Bounds from closed walks for the Hubbard model on the Lieb lattice at n = 1

Spin-½ electrons move on an infinite two-dimensional lattice with sites A, B and C in each cell. Each cell's bonds, with the far end's cell offset in brackets, are A–B, A–C, B–A(1,0), C–A(0,1). Coordination numbers are 4 for A, and 2 for B and C.

  H = −Σ_bonds t T_ij + Σ_sites U d_i,

with T_ij = Σ_σ (c†_iσ c_jσ + h.c.), n_i = n_i↑ + n_i↓ and d_i = n_i↑ n_i↓. Here t = 1 and U = 8. There is n = 1 electron per site, and e is the ground-state energy per site. What do closed walks prove about e and ⟨d⟩?

Bounds are rounded outwards (lower ones down, upper ones up). Gaps come from the printed bounds, as does the percentage after “at least”, which is rounded down.

The Langer–Mattis bound. The lattice is bipartite, with A on one side and B and C on the other, so averaging over particle–hole conjugation makes every ⟨n_iσ⟩ = ½. Then b_iσ = (2n_i,−σ − 1)c_iσ has {b, b†} = 1 and ⟨{c, b†}⟩ = 0, so c and b obey Pauli's principle as two orbitals would. Since d = (c†b + b†c)/4 + n_σ/2, H is quadratic in them apart from U/4 per site, and a level ε of the hopping matrix gives the block [[ε, 1], [1, 0]] for each spin. Filling the negative levels gives
  e ≥ 2 − avg √(ε² + 4),
where avg is the mean over that matrix's spectrum. The Fermi sea in a staggered magnetic field ±Δ has ⟨d_i⟩ = ¼ − m_i², m_i being its staggered shift of ⟨n_i↑⟩. With |U|m² ≥ 2Δm − Δ²/|U|,
  e ≤ 2 + Δ²/8 − avg √(ε² + Δ²).

At wave vector k the levels solve ε³ − (4 + 2 cos k₁ + 2 cos k₂)ε = 0. Let w count the walks of j steps to each site. Then Σw², averaged over the start, is M_2j = avg ε^2j.
  From A, by j:
    1: 1 on B(−1,0), C(0,−1), B, C. Σw² = 4.
    2: 4 on A; 1 on A(−1,0), A(0,−1), A(0,1), A(1,0). Σw² = 20.
    3: 5 on B(−1,0), C(0,−1), B, C; 1 on B(−2,0), B(−1,−1), C(−1,−1), C(−1,0), B(−1,1), C(0,−2), B(0,−1), B(0,1), C(0,1), C(1,−1), B(1,0), C(1,0). Σw² = 112.
    4: 20 on A; 8 on A(−1,0), A(0,−1), A(0,1), A(1,0); 2 on A(−1,−1), A(−1,1), A(1,−1), A(1,1); 1 on A(−2,0), A(0,−2), A(0,2), A(2,0). Σw² = 676.
    5: 28 on 4 sites; 10 on 8 sites; 9 on 4 sites; 2 on 8 sites; 1 on 12 sites. Σw² = 4304.
    6: 112 on A; 57 on 4 sites; 24 on 4 sites; 12 on 4 sites; 3 on 8 sites; 1 on 4 sites. Σw² = 28496.
  From B (and likewise C), by j:
    1: 1 on A, A(1,0). Σw² = 2.
    2: 2 on B; 1 on B(−1,0), C(0,−1), C, C(1,−1), B(1,0), C(1,0). Σw² = 10.
    3: 5 on A, A(1,0); 1 on A(−1,0), A(0,−1), A(0,1), A(1,−1), A(1,1), A(2,0). Σw² = 56.
    4: 10 on B; 6 on 6 sites; 2 on B(0,−1), B(0,1); 1 on 14 sites. Σw² = 338.
    5: 28 on A, A(1,0); 10 on A(0,−1), A(0,1), A(1,−1), A(1,1); 9 on A(−1,0), A(2,0); 2 on A(−1,−1), A(−1,1), A(2,−1), A(2,1); 1 on A(−2,0), A(0,−2), A(0,2), A(1,−2), A(1,2), A(3,0). Σw² = 2152.
    6: 56 on B; 38 on 4 sites; 37 on B(−1,0), B(1,0); 20 on B(0,−1), B(0,1); 12 on 4 sites; 11 on 8 sites; 10 on B(−2,0), B(2,0); 2 on 10 sites; 1 on 14 sites. Σw² = 14248.
So M_2 = (4 + 2 × 2)/3 = 8/3, M_4 = (20 + 2 × 10)/3 = 40/3, M_6 = (112 + 2 × 56)/3 = 224/3, M_8 = (676 + 2 × 338)/3 = 1352/3, M_10 = 8608/3 and M_12 = 56992/3.

In x = ε², the square root has negative even derivatives and positive odd ones. So Gauss's quadrature overestimates its mean, and Radau's, with an extra node at x = 0, underestimates it.
  One Gauss node, at M_2: e ≥ 2 − √(8/3 + 4) ≥ −0.5820.
  One Radau node, at M_4/M_2 = 5 with weight M_2²/M_4 = 8/15, and Δ = 3.7: 2 + 1.71125 − (7/15) × 3.7 − (8/15)√(5 + 13.69) gives e ≤ −0.3211.
More nodes are zeros of the orthogonal polynomials P_(j+1) = εP_j − a_j P_(j−1), with a_j = 8/3, 7/3, 9/7, 71/21, 245/213, 6987/2485. Each sum is of weight × square root, and its bound is certified from unrounded values.
  Gauss, to M_6: 7x² − 44x + 24 = 0 at 0.60337 and 5.68234; 0.59376 × 2.14555 + 0.40624 × 3.11165 ≈ 2.53802, so e ≥ −0.5381.
  Radau, to M_8, Δ = 3.7: 3x² − 29x + 61 = 0 at 3.09328 and 6.57338; 0.38798 × 3.70000 + 0.38975 × 4.09674 + 0.22227 × 4.50149 ≈ 4.03278, so e ≤ −0.3215.
  Gauss, to M_10: 71x³ − 768x² + 1957x − 280 = 0 at 0.15202, 3.75358 and 6.91130; 0.44511 × 2.03765 + 0.39142 × 2.78453 + 0.16347 × 3.30323 ≈ 2.53688, so e ≥ −0.5369.
  Radau, to M_12, Δ = 3.7: 35x³ − 477x² + 1916x − 2139 = 0 at 1.86049, 4.55231 and 7.21576; 0.36294 × 3.70000 + 0.19966 × 3.94341 + 0.32326 × 4.27110 + 0.11414 × 4.57228 ≈ 4.03278, so e ≤ −0.3215.
Walks of 16, 24 or 32 steps give −0.5369 ≤ e ≤ −0.3215, in <0.1 s. By Radau's rule the lower formula is at most −0.5368.

Anderson's bound instead spreads one cell of H − μN over equivalent terms of an operator h on the sites A01 B01 C10 A11 B11 C11, numbered from 1, and takes its lowest level over all particle numbers. Sites are named by position, so B10 is site B of cell (1,0). The best weights, at μ = 4, round to
  h = −0.56 T_12 − 1.34 T_24 − 2.1(T_34 + T_45 + T_46)/3 − 0.24 d_1 + 8.24 d_4 + 11.55 d_2 + 4.45(d_3 + d_5 + d_6)/3 + 0.12 n_1 − 4.12 n_4 − 5.77 n_2 − 2.23(n_3 + n_5 + n_6)/3.
With 0, 1, 2, … electrons the lowest levels are about 0.00, −6.62, −11.02, −12.08, −12.74, −13.377, −13.376, −13.377, −12.74, −12.08, −11.02, −6.62, 0.00. The proved minimum gives e ≥ [−13.3768 + 4 × 3]/3 ≥ −0.4590. A separate certificate, not shown, has less rounded coefficients, and its own minimum over all particle numbers gives −0.4588.
Below, U varies, and the best bounds' gap is relative to |upper bound|.
U | Langer–Mattis | cluster | upper bound | gap
2 | −0.9933 | −1.0147 | −0.8685 | 14%
4 | −0.7897 | −0.7674 | −0.5810 | 32%
8 | −0.5369 | −0.4588 | −0.3215 | 43%
16 | −0.3111 | −0.2314 | −0.1650 | 40%
32 | −0.1636 | −0.1137 | −0.0831 | 37%
The cluster is better at U = 4, 8, 16 and 32. At large U the two formulas tend to −(16/3)/|U| and −(8/3)/|U|.

At U = 8, a matrix-product state of bond dimension 120 on independent strips improves the upper bound to −0.3396, so at least 8% of the gap between the two 32-step bounds lies on the upper side. Thus −0.4588 ≤ e ≤ −0.3396. The lower bound comes from the separate certificate for the cluster. Since e is concave in U with slope ⟨d⟩, the chord to U = 16 gives ⟨d⟩ ≥ (−0.2314 + 0.3396)/8 ≥ 0.013, and that to U = 4 gives ⟨d⟩ ≤ (−0.3396 + 0.7674)/4 ≤ 0.107. Uncertified, the lower formula's slope is 0.046, and the best trial state has 0.036.